Ground state of 3 logarithmic charges on the half-line x > −2 beside 2 fixed charges

3 classical unit charges move on the half-line x > −2, with the pair energy −ln|x − x′|. Each also has the energy U(x) = (1/2)x − 2 ln|x + 2| − ln|x|, from a uniform field, a charge 2 fixed at −2 and a charge 1 fixed at 0. Find the lowest energy E₀, and how many charges lie on each side of 0.

Bounds, including the cost of any other n, are rounded outwards (lower ones down, upper ones up). Gaps come from the printed bounds.

With the order fixed, and the number n of charges left of 0, every term is convex, so the energy lies above its tangent plane and a stationary point is that sector's minimum. Following Stieltjes, let y = Π(x − x_i). The force on x_i from the other mobile charges is y″/(2y′), and must equal U′ = 1/2 − 2/(x + 2) − 1/x. So (x² + 2x)y″ + (−x² + 4x + 4)y′ vanishes at all 3 zeros of y, and is a multiple of y. The leading power fixes the factor as −3x + λ, with λ still free.

Moving −3xy to the left leaves a tridiagonal eigenvalue problem for λ:
1 ↦ 3x
x ↦ 2x² + 4x + 4
x² ↦ x³ + 10x² + 12x
x³ ↦ 18x³ + 24x²
The leading minors of λ minus this matrix, by the three-term recursion, are
λ
λ² − 4λ − 12
λ³ − 14λ² + 4λ + 120
λ⁴ − 32λ³ + 232λ² + 144λ − 1872

The last has 4 real roots. Each gives a y with a different n, as isolating its zeros in interval arithmetic shows, so every sector is covered. Σx and E use the unrounded zeros.
λ | Σx | zeros | n | E, at least
−2.639 | 20.639 | 2.41, 6.186, 12.043 | 0 | −12.689245
3.173 | 14.827 | −0.917, 4.886, 10.858 | 1 | −11.6090
10.838 | 7.162 | −1.259, −0.493, 8.915 | 2 | −7.4252
20.628 | −2.628 | −1.462, −0.864, −0.302 | 3 | 0.5175
Each sector attains its E, so −12.689245 ≤ E₀ ≤ −12.689244, with n = 0. Any other n costs at least 1.0 more. For n = 0, y ≈ x³ − 20.64x² + 118.4x − 179.5.

Cluster bounds, for comparison. Averaging over all subsets of m charges, E is 6/(m(m − 1)) times the mean energy of a subset in the weaker field tU, with t = (m − 1)/2. The same equation gives a subset's minimum. The last column is the gap per pair, relative to the unit coupling.
m | t | best positions | minimum | factor | lower bound | gap
2 | 1/2 | 2.905, 10.841 | −4.50269 | 3 | −13.509 | 27%